Casimir bounds for Mn₁₁ as a gyroelongated pentagonal pyramid

Sites 1…5 are Mn²⁺ (s = 5/2); sites 6…10 are Mn³⁺ (s = 2); site 11 is Mn⁴⁺ (s = 3/2). H = Σ J Sᵢ·Sⱼ over 25 bonds (model values, cm⁻¹):
J = 10 on 1–6, 1–7, 2–7, 2–8, 3–8, 3–9, 4–9, 4–10, 5–6, 5–10
J = 8 on 1–11, 2–11, 3–11, 4–11, 5–11
J = 6 on 1–2, 1–5, 2–3, 3–4, 4–5
J = −4 on 6–7, 6–10, 7–8, 8–9, 9–10
Bound E₀, the lowest of its 9.7×10⁷ energies, by splitting H into solvable pieces.

Bounds, including those in the coupled state's steps, are rounded outwards (lower ones down, upper ones up). Gaps, the slack and its shares come from the printed numbers.

If H is a sum of pieces, E₀ is at least the sum of their lowest eigenvalues. S(A) sums the spins on the sites A, so S(A)² = Σ s(s+1) + 2Σ Sᵢ·Sⱼ. Two such spins of sizes a and b, coupled to c (written a ⊗ b → c), have S(A)·S(B) = [c(c+1) − a(a+1) − b(b+1)]/2. Images are under the 10 symmetries generated by (2 5)(3 4)(6 7)(8 10) and (1 2 3 4 5)(6 7 8 9 10).

Minimizing each bond, E₀ ≥ −5×6×(5/2)×(5/2 + 1) − 10×10×2×(5/2 + 1) − 5×8×(3/2)×(5/2 + 1) − 5×4×2×2 = −1252.5. That would need S₁·S(2,5,6,7,11) = −2×8.75 − 2×7 − 5.25 = −36.75, below its minimum −28.75.

A star is a site with some of its neighbours. A linear program shares the couplings among stars:
  3 S₁·S(2,5,6,7,11) ≥ −3×(5/2)×(21/2 + 1) = −86.25 [5 images]
  5 S₁₁·S(1…5) ≥ −5×(3/2)×(25/2 + 1) = −101.25
  7 S₆·S(1,5) ≥ −7×2×(5 + 1) = −84; likewise S₇·S(1,2), S₈·S(2,3), S₉·S(3,4) and S₁₀·S(4,5)
  −4 S₆·S₇ ≥ −4×2×2 = −16; likewise S₆·S₁₀, S₇·S₈, S₈·S₉ and S₉·S₁₀
Pairs in several pieces get their full J: 2×3 = 6 on 1–2; 7 + 3 = 10 on 1–6; 5 + 3 = 8 on 1–11 (and pairs equivalent by symmetry). So E₀ ≥ −5×86.25 − 101.25 − 5×84 − 5×16 = −1032.5. No weights do better: ⟨Sᵢ·Sⱼ⟩ = −6.35 on 1–2; −6 on 1–6; −4.05 on 1–11; 4 on 6–7 (and images) obeys all such inequalities at this energy. But it makes S(1,2,7)² = 23.5 + 2×(−6.35 − 2×6) = −13.2, below its minimum 0.

Adding triangles:
  8 S₁₁·S(1…5) ≥ −8×(3/2)×(25/2 + 1) = −162
  3 S(1,2,7)² ≥ 0; likewise S(1,5,6)², S(2,3,8)², S(3,4,9)² and S(4,5,10)²
  4 S₆·S(1,5) ≥ −4×2×(5 + 1) = −48; likewise S₇·S(1,2), S₈·S(2,3), S₉·S(3,4) and S₁₀·S(4,5)
  −4 S₆·S₇ ≥ −4×2×2 = −16; likewise S₆·S₁₀, S₇·S₈, S₈·S₉ and S₉·S₁₀
Pairs in several pieces get their full J: 6 + 4 = 10 on 1–6 (and pairs equivalent by symmetry). Subtract the squares' s(s+1) terms, 30×8.75 + 15×6 = 352.5. So E₀ ≥ −162 − 5×48 − 5×16 − 352.5 = −834.5. Bicliques such as S(1,2)·S(7,11) gain nothing.

S(A)², S(B)² and S(A)·S(B) commute, so mixed pieces are solvable too, bonded or not:
  −(4/5) S₆·S(2,7,8,10,11) + (2/15) S(2,7,8,10,11)² is least at 2 ⊗ 6 → 8: −(4/5)×12 + (2/15)×42 = −4 [10 images]
  (112/15) S₁₁·S(1…5) + (8/15) S(1…5)² is least at 3/2 ⊗ 21/2 → 9: (112/15)×(−69/4) + (8/15)×(483/4) = −322/5
  −(4/15) S(1,2)·S(3,4,9) + (2/45) S(1,2)² + (2/9) S(3,4,9)² is least at 5 ⊗ 3 → 8: −(4/15)×15 + (2/45)×30 + (2/9)×12 = 0 [10 images]
  (16/15) S(1,3)·S(2,7,8) + (4/15) S(1,3)² + (83/90) S(2,7,8)² is least at 5 ⊗ 5/2 → 5/2: (16/15)×(−15) + (4/15)×30 + (83/90)×(35/4) = 5/72 [5 images]
  (17/3) S₆·S(1,5) + (17/15) S(1,5)² is least at 2 ⊗ 5 → 3: (17/3)×(−12) + (17/15)×30 = −34 [5 images]
  −(143/90) S₆·S(7,10) + (4/15) S(7,10)² is least at 2 ⊗ 4 → 6: −(143/90)×8 + (4/15)×20 = −332/45 [5 images]
Pairs in several pieces get their full J: 34/15 + 3×16/15 + 2×4/9 + 2×4/45 − 2×4/15 = 6 on 1–2; 16/15 + 8/15 − 6×4/15 = 0 on 1–3; 17/3 + 83/45 + 16/15 + 2×4/9 + 2×4/15 = 10 on 1–6; 16/15 − 4/15 − 4/5 = 0 on 1–8; 2×4/15 − 2×4/15 = 0 on 1–9; 112/15 + 2×4/15 = 8 on 1–11; 83/45 + 2×4/15 − 4×4/5 − 2×143/90 = −4 on 6–7; 8/15 + 4×4/15 − 2×4/5 = 0 on 6–8; 6×4/15 − 2×4/5 = 0 on 6–11 (and pairs equivalent by symmetry). Subtract the squares' s(s+1) terms, (163/9)×6 + (503/18)×(35/4) + (4/3)×(15/4) = 25789/72. So E₀ ≥ −10×4 − 322/5 + 5×5/72 − 5×34 − 5×332/45 − 25789/72 = −60221/90.

Any state's mean energy bounds E₀ from above. A collinear state with 6…11 down frustrates 1–2, 1–5, 2–3, 3–4, 4–5 and gives −10×50 − 5×30 − 5×16 + 5×37.5 = −542.5. In a coupled state Sᵢ acts as gᵢS(A) (projection theorem), with g = 1 at first. Joining A to B adds the energy K times the product S(A)·S(B), where K = Σ J gᵢgⱼ over the bonds between them:
  Align S(2,3) to 5: g = 1/2, inner bonds 6×6.25 = 37.5.
  Align S(6,7,11) to 11/2: g = 3/11 for s = 3/2 and 4/11 for s = 2, inner bonds −4×4 = −16.
  S(2,3) with S₈, 5 ⊗ 2 → 3: product (12 − 30 − 6)/2 = −12, K = 2×10×(1/2) = 10, energy −120; g scales by (30 − 12)/12 = 3/2 and −1/2.
  S(2,3,8) with S₄, 3 ⊗ 5/2 → 11/2: product (35.75 − 12 − 8.75)/2 = 7.5, K = 6×(3/4) = 4.5, energy 33.75; g scales by (12 + 7.5)/35.75 = 6/11 and 5/11.
  S(2,3,4,8) with S₉, 11/2 ⊗ 2 → 7/2: product (15.75 − 35.75 − 6)/2 = −13, K = 10×(9/22) + 10×(5/11) − 4×(−3/11) = 107/11, energy −1391/11; g scales by (35.75 − 13)/15.75 = 13/9 and −4/9.
  S(2,3,4,8,9) with S₅, 7/2 ⊗ 5/2 → 6: product (42 − 15.75 − 8.75)/2 = 8.75, K = 6×(65/99) = 130/33, energy 2275/66; g scales by (15.75 + 8.75)/42 = 7/12 and 5/12.
  S(2,3,4,5,8,9) with S₁₀, 6 ⊗ 2 → 4: product (20 − 42 − 6)/2 = −14, K = 10×(455/1188) + 10×(5/12) − 4×(−7/27) = 2683/297, energy < −126.4713; g scales by (42 − 14)/20 = 7/5 and −2/5.
  S₁ with S(2,3,4,5,8,9,10), 5/2 ⊗ 4 → 13/2: product (48.75 − 8.75 − 20)/2 = 10, K = 6×(637/1320) + 6×(7/12) = 1407/220, energy 1407/22; g scales by (8.75 + 10)/48.75 = 5/13 and 8/13.
  S(1…5,8,9,10) with S(6,7,11), 13/2 ⊗ 11/2 → 1: product (2 − 48.75 − 35.75)/2 = −41.25, K > 9.466638, energy < −390.4988.
So E₀ ≤ 37.5 − 16 − 120 + 33.75 − 1391/11 + 2275/66 − 126.4713 + 1407/22 − 390.4988 < −609.75, with S = 1.

method | certified E₀ | relative gap to −637.79
25 bonds | ≥ −1252.50 | 96.4%
+ 211 stars | ≥ −1032.50 | 62%
+ 15 triangles | ≥ −834.50 | 31%
+ 20 bicliques | ≥ −834.50 | 31%
36 pieces as above | ≥ −669.13 | 4.9%
SDP, ⟨O†O⟩ ≥ 0 for O linear in the spins (9 moments, <0.1 s) | ≥ −812.02 | 27%
SDP, O quadratic (189 moments, 0.2 s) | ≥ −644.14 | 1.0%
collinear | ≤ −542.50 | 15%
coupled | ≤ −609.75 | 4.4%
matrix-product state (80 multiplets kept, S = 0, 2 s) | ≤ −637.79 | 0

Uncertified ⟨Sᵢ·Sⱼ⟩, averaged over images, in the matrix-product state (coupled state in brackets): 3.98 (5.66) on 1–2, −5.43 (−5.58) on 1–6, −3.56 (−3.75) on 1–11, 3.59 (3.57) on 6–7. The last split's slack, −637.79 + 669.13 = 31.34, divides among its pieces by how far their means in that state (from unrounded correlations) exceed their minima:
piece | mean | minimum | share with images
(16/15) S(1,3)·S(2,7,8) + (4/15) S(1,3)² + (83/90) S(2,7,8)² | 1.65 | 5/72 | 25%
(17/3) S₆·S(1,5) + (17/15) S(1,5)² | −32.66 | −34 | 21%
−(4/15) S(1,2)·S(3,4,9) + (2/45) S(1,2)² + (2/9) S(3,4,9)² | 0.59 | 0 | 19%
−0.8 S₆·S(2,7,8,10,11) + (2/15) S(2,7,8,10,11)² | −3.43 | −4 | 18%
−(143/90) S₆·S(7,10) + (4/15) S(7,10)² | −6.50 | −332/45 | 14%
(112/15) S₁₁·S(1…5) + (8/15) S(1…5)² | −63.71 | −64.4 | 2%
Rounding makes the shares total 99%.